Anticommuting sets for a compass model in a field on an infinite chain with third-neighbour bonds

Each site has a spin ½ with Pauli matrices X, Y, Z, and a string is a product of these. H is the sum of h over all shifts of the site numbers. Enclose the ground-state energy per site, e₀, for
  (a) h = −X₁X₂ − Z₁Z₄ − X₁
  (b) h = −2Z₁Z₂ − 2X₁X₄ − X₁ − 2Z₁
  (c) h = −X₁X₂ − 2Z₁Z₄ − Y₁
  (d) h = −Z₁Z₂ − X₁X₄ − X₁

Bounds are rounded outwards (lower ones down, upper ones up). Percentages come from the rounded numbers as printed.

(a) Giving each term its own lowest eigenvalue, e₀ ≥ −3. After averaging the state over shifts, a string and its shifts have the same mean. These terms anticommute:
  X₁X₂ with Z₁Z₄, Z₂Z₅
  Z₁Z₄ with X₁, X₃X₄, X₄X₅, X₄
A sum Σ aP of mutually anticommuting strings squares to Σ a², so it is at least −√(Σ a²). Splitting the terms into such groups,
  −X₁X₂ − Z₁Z₄ ≥ −√(1 + 1) = −√2
  −X₁ ≥ −1
and e₀ ≥ −1 − √2 ≥ −2.4143.

Putting a = ⟨P⟩ gives Σ⟨P⟩² ≤ 1 on any such set. These inequalities can be added with weights, even where the sets overlap. The weighted sets
  1 × {X₁X₂, Z₁Z₄}
  1 × {Z₁Z₄, X₁}
add up to ⟨X₁X₂⟩² + 2⟨Z₁Z₄⟩² + ⟨X₁⟩² ≤ 2. By Cauchy–Schwarz, with each squared coupling divided by its coefficient in that sum,
  ⟨h⟩² ≤ 2·(1 + 1/2 + 1) = 5,
so e₀ ≥ −√5 ≥ −2.2361.

For an upper bound, start from the state with X₁ = X₂ = 1, repeated every two sites. With c = cos θ and s = sin θ, U = exp(iθG/2) has U†PU = cP + i·sPG if P anticommutes with G. Apply U, with all its repeats, in turn for
  G = Z₂Y₅, c₁ = 40/41, s₁ = 9/41
  G = Z₁Y₄, c₂ = 40/41, s₂ = 9/41
Only products of the fixed strings have nonzero means in the starting state, so ⟨X₁X₂⟩ = ⟨X₂X₃⟩ = c₁²c₂² = 2560000/2825761, ⟨Z₁Z₄⟩ = c₁s₂ = 360/1681, ⟨X₁⟩ = ⟨X₂⟩ = c₁c₂ = 1600/1681, ⟨Z₂Z₅⟩ = s₁c₂ = 360/1681. The terms of h and of its shift by 1 give e₀ ≤ [−2560000/2825761 − 360/1681 − 1600/1681 − 2560000/2825761 − 360/1681 − 1600/1681]/2 ≤ −2.0719.

Hence −2.2361 ≤ e₀ ≤ −2.0719, a gap of 7.9% of the trial energy's depth below the spectrum's mean (at 0). A ring of 12 sites gives −2.088 (uncertified).

(b) Term by term, e₀ ≥ −7. These terms anticommute:
  Z₁Z₂ with X₁X₄, X₁, X₂X₅, X₂
  X₁X₄ with Z₁, Z₃Z₄, Z₄Z₅, Z₄
  X₁ with Z₁
Grouping the terms,
  −X₁ − 2Z₁ ≥ −√(1 + 4) = −√5
  −2Z₁Z₂ − 2X₁X₄ ≥ −√(4 + 4) = −2√2
and e₀ ≥ −2√2 − √5 ≥ −5.0645.

The weighted sets
  2 × {X₁, Z₁}
  3 × {Z₁Z₂, X₁X₄}
  1 × {X₁X₄, Z₁}
add up to 3⟨Z₁Z₂⟩² + 4⟨X₁X₄⟩² + 2⟨X₁⟩² + 3⟨Z₁⟩² ≤ 6. By Cauchy–Schwarz,
  ⟨h⟩² ≤ 6·(4/3 + 4/4 + 1/2 + 4/3) = 25,
so e₀ ≥ −5.

For an upper bound, take the state (unnormalized, with Z = 1 on ↑), repeated every two sites:
  7|↑↑⟩ + |↑↓⟩ + |↓↑⟩ + |↓↓⟩ on sites 2 and 5, with ⟨X₂⟩ = ⟨X₅⟩ = ⟨X₂X₅⟩ = 4/13, ⟨Z₂⟩ = ⟨Z₅⟩ = 12/13
A term's mean is the product of its parts' means in the blocks. The terms of h and of its shift by 1 give e₀ ≤ [−2·(12/13)·(12/13) − 2·(4/13)·(4/13) − 4/13 − 2·(12/13) − 2·(12/13)·(12/13) − 2·(4/13) − 4/13 − 2·(12/13)]/2 = −720/169 ≤ −4.2603.

Hence −5 ≤ e₀ ≤ −4.2603, a gap of 17% of the trial energy's depth below the spectrum's mean (at 0). A ring of 12 sites gives −4.368.

(c) Term by term, e₀ ≥ −4. These terms anticommute:
  X₁X₂ with Z₁Z₄, Y₁, Z₂Z₅, Y₂
  Z₁Z₄ with Y₁, X₃X₄, X₄X₅, Y₄
Grouping the terms,
  −Y₁ − X₁X₂ − 2Z₁Z₄ ≥ −√(1 + 1 + 4) = −√6
and e₀ ≥ −√6 ≥ −2.4495.

For an upper bound, take these blocks side by side, repeated every two sites:
  7|↑⟩ + i|↓⟩ on site 1, with ⟨X₁⟩ = 0, ⟨Y₁⟩ = 7/25, ⟨Z₁⟩ = 24/25
  7|↑⟩ + i|↓⟩ on site 2, with ⟨X₂⟩ = 0, ⟨Y₂⟩ = 7/25, ⟨Z₂⟩ = 24/25
The terms of h and of its shift by 1 give e₀ ≤ [−2·(24/25)·(24/25) − 7/25 − 2·(24/25)·(24/25) − 7/25]/2 = −2.1232.

Hence −2.4495 ≤ e₀ ≤ −2.1232, a gap of 15% of the trial energy's depth below the spectrum's mean (at 0). A ring of 12 sites gives −2.202.

(d) Term by term, e₀ ≥ −3. These terms anticommute:
  Z₁Z₂ with X₁X₄, X₁, X₂X₅, X₂
  X₁X₄ with Z₃Z₄, Z₄Z₅
Grouping the terms,
  −Z₁Z₂ − X₁X₄ ≥ −√(1 + 1) = −√2
  −X₁ ≥ −1
and e₀ ≥ −1 − √2 ≥ −2.4143.

The weighted sets
  1 × {Z₁Z₂, X₁}
  1 × {Z₁Z₂, X₁X₄}
add up to 2⟨Z₁Z₂⟩² + ⟨X₁X₄⟩² + ⟨X₁⟩² ≤ 2. By Cauchy–Schwarz,
  ⟨h⟩² ≤ 2·(1/2 + 1 + 1) = 5,
so e₀ ≥ −√5 ≥ −2.2361.

For an upper bound, start from the state with X₁ = X₂ = 1, repeated every two sites. Apply U, with all its repeats, in turn for
  G = Z₁Y₂, c₁ = 40/41, s₁ = 9/41
  G = Y₂Z₃, c₂ = 40/41, s₂ = 9/41
Then ⟨Z₁Z₂⟩ = s₁c₂ = 360/1681, ⟨X₁X₄⟩ = ⟨X₂X₅⟩ = c₁²c₂² = 2560000/2825761, ⟨X₁⟩ = ⟨X₂⟩ = c₁c₂ = 1600/1681, ⟨Z₂Z₃⟩ = c₁s₂ = 360/1681. The terms of h and of its shift by 1 give e₀ ≤ [−360/1681 − 2560000/2825761 − 1600/1681 − 360/1681 − 2560000/2825761 − 1600/1681]/2 ≤ −2.0719.

Hence −2.2361 ≤ e₀ ≤ −2.0719, a gap of 7.9% of the trial energy's depth below the spectrum's mean (at 0). A ring of 12 sites gives −2.085.